The saturation field of a Heisenberg magnet on a graph of six sites and eight bonds

Site i has spin sᵢ and spin vector Sᵢ (ħ = 1). When −BΣᵢ Sᵢᶻ is added, the fully polarized state is a ground state exactly when B ≥ B*. Enclose B* for
  (a) H = S₁·S₂ + S₁·S₃ + S₁·S₄ + S₂·S₅ + S₃·S₅ + S₄·S₅ + S₄·S₆ + 2S₅·S₆, with spin 1/2 on sites 1, 2, 3, 5 and 6; 5/2 on site 4
  (b) H = 2S₁·S₂ + 2S₁·S₃ + 2S₁·S₄ + S₂·S₅ + S₃·S₅ + 2S₄·S₅ + 2S₄·S₆ + S₅·S₆, with all spins 1/2
  (c) H = 3S₁·S₂ + 3S₁·S₃ + 2S₁·S₄ + 2S₂·S₅ + 2S₃·S₅ + S₄·S₅ + 3S₄·S₆ + 2S₅·S₆, with spin 1/2 on sites 1, 4, 5 and 6; 1 on sites 2 and 3
  (d) H = S₁·S₂ + S₁·S₃ + S₁·S₄ + S₂·S₅ + S₃·S₅ + S₄·S₅ + S₄·S₆ + S₅·S₆, with spin 1/2 on sites 1, 2, 3, 5 and 6; 3/2 on site 4

Bounds are rounded outwards (lower ones down, upper ones up). Percentages come from the rounded numbers as printed.

(a) Put nᵢ = sᵢ − Sᵢᶻ ≥ 0 and let J be the couplings. Counted from the polarized state, the energy is Σ Jnᵢnⱼ + Σ (B − Σⱼ Jsⱼ)nᵢ plus the transverse exchange. With |A|² = A†A, that exchange is the cross part of W/2, where
  W = (1/4)|S₄⁺ + 2S₅⁺ + 4S₆⁺|² + (1/9)|S₁⁺ + 9S₂⁺ + S₅⁺|² + (1/9)|S₁⁺ + 9S₃⁺ + S₅⁺|² + (1/252)|−4S₁⁺ + 9S₄⁺ + 14S₅⁺|² + (4/315)|10S₁⁺ + 9S₄⁺|² + (22/9)|S₁⁺|².
The rest of W is Σ κᵢSᵢ⁻Sᵢ⁺, and Sᵢ⁻Sᵢ⁺ = nᵢ(2sᵢ + 1 − nᵢ) ≤ 2sᵢnᵢ. Both W and Σ Jnᵢnⱼ are nonnegative and can be dropped. So no number of flips lowers the energy once B ≥ Σⱼ Jsⱼ + κᵢsᵢ at every site:
site | Σⱼ Jsⱼ | κᵢ | field
1 | 7/2 | 1/9 + 1/9 + 4/63 + 80/63 + 22/9 = 4 | 11/2
2 | 1 | 9 | 11/2
3 | 1 | 9 | 11/2
4 | 3/2 | 1/4 + 9/28 + 36/35 = 8/5 | 11/2
5 | 9/2 | 1 + 1/9 + 1/9 + 7/9 = 2 | 11/2
6 | 7/2 | 4 | 11/2
So B* ≤ 11/2.

One magnon, made by Σ uᵢSᵢ⁻, lowers the energy if B < Σ Jsᵢsⱼ(uᵢ − uⱼ)²/Σ sᵢuᵢ². With u = (2, −1, −1, −1, 8, −3),
  B* ≥ [(7/4)·3² + (7/4)·9² + (5/4)·2² + (1/2)·11²]/[(1/2)·2² + (7/2)·1² + (1/2)·8² + (1/2)·3²] = 223/42 ≥ 5.3095.

Hence 5.3095 ≤ B* ≤ 5.5, a gap of 3.6% of the lower bound. Numerically (uncertified) B* ≈ 5.3147, so the upper bound has 97% of the slack.

(b) Now
  W = (1/7)|2S₁⁺ + 7S₂⁺ + S₅⁺|² + (1/7)|2S₁⁺ + 7S₃⁺ + S₅⁺|² + (1/7)|2S₄⁺ + S₅⁺ + 7S₆⁺|² + (1/14)|−S₁⁺ + 3S₄⁺ + 8S₅⁺|² + (1/546)|39S₁⁺ + 31S₄⁺|² + (40/39)|S₄⁺|².
It is enough that B reach these fields:
site | Σⱼ Jsⱼ | κᵢ | field
1 | 3 | 4/7 + 4/7 + 1/14 + 39/14 = 4 | 5
2 | 3/2 | 7 | 5
3 | 3/2 | 7 | 5
4 | 3 | 4/7 + 9/14 + 961/546 + 40/39 = 4 | 5
5 | 5/2 | 1/7 + 1/7 + 1/7 + 32/7 = 5 | 5
6 | 3/2 | 7 | 5
So B* ≤ 5.

With u = (5, −2, −2, −5, 3, 1),
  B* ≥ [7² + (1/2)·10² + (1/2)·5² + (1/2)·8² + (1/2)·6² + (1/4)·2²]/[5² + 2² + (1/2)·3² + (1/2)·1²] = 325/68 ≥ 4.7794.

Hence 4.7794 ≤ B* ≤ 5, a gap of 4.6% of the lower bound. Numerically B* ≈ 4.7808, so the upper bound has over 99% of the slack.

(c) Now
  W = (1/26)|6S₁⁺ + 13S₂⁺ + 4S₅⁺|² + (1/26)|6S₁⁺ + 13S₃⁺ + 4S₅⁺|² + (1/52)|8S₁⁺ + 13S₄⁺ − 12S₅⁺|² + (1/3)|4S₄⁺ + 3S₅⁺ + 2S₆⁺|² + (1/105)|S₄⁺ + 35S₆⁺|² + (477/140)|S₄⁺|².
It is enough that B reach these fields:
site | Σⱼ Jsⱼ | κᵢ | field
1 | 7 | 18/13 + 18/13 + 16/13 = 4 | 9
2 | 5/2 | 13/2 | 9
3 | 5/2 | 13/2 | 9
4 | 3 | 13/4 + 16/3 + 1/105 + 477/140 = 12 | 9
5 | 11/2 | 8/13 + 8/13 + 36/13 + 3 = 7 | 9
6 | 5/2 | 4/3 + 35/3 = 13 | 9
So B* ≤ 9.

With u = (7, −2, −2, −1, 3, 0),
  B* ≥ [3·9² + (1/2)·8² + 2·5² + (1/4)·4² + (3/4)·1² + (1/2)·3²]/[(1/2)·7² + 2·2² + (1/2)·1² + (1/2)·3²] = 1337/150 ≥ 8.9133.

Hence 8.9133 ≤ B* ≤ 9, a gap of 0.97% of the lower bound. Numerically B* ≈ 8.9389, so the upper bound has 70% of the slack.

(d) Now
  W = (1/4)|S₄⁺ + S₅⁺ + 4S₆⁺|² + (1/6)|S₁⁺ + 6S₂⁺ + S₅⁺|² + (1/6)|S₁⁺ + 6S₃⁺ + S₅⁺|² + (1/24)|8S₁⁺ + 3S₄⁺ − S₅⁺|² + (1/88)|7S₄⁺ + 11S₅⁺|² + (16/33)|S₄⁺|².
It is enough that B reach these fields:
site | Σⱼ Jsⱼ | κᵢ | field
1 | 5/2 | 1/6 + 1/6 + 8/3 = 3 | 4
2 | 1 | 6 | 4
3 | 1 | 6 | 4
4 | 3/2 | 1/4 + 3/8 + 49/88 + 16/33 = 5/3 | 4
5 | 3 | 1/4 + 1/6 + 1/6 + 1/24 + 11/8 = 2 | 4
6 | 2 | 4 | 4
So B* ≤ 4.

With u = (2, −1, −1, −1, 3, 0),
  B* ≥ [(3/2)·3² + (5/4)·4² + (3/4)·1²]/[(1/2)·2² + (5/2)·1² + (1/2)·3²] = 137/36 ≥ 3.8055.

Hence 3.8055 ≤ B* ≤ 4, a gap of 5.1% of the lower bound. Numerically B* ≈ 3.8131, so the upper bound has 96% of the slack.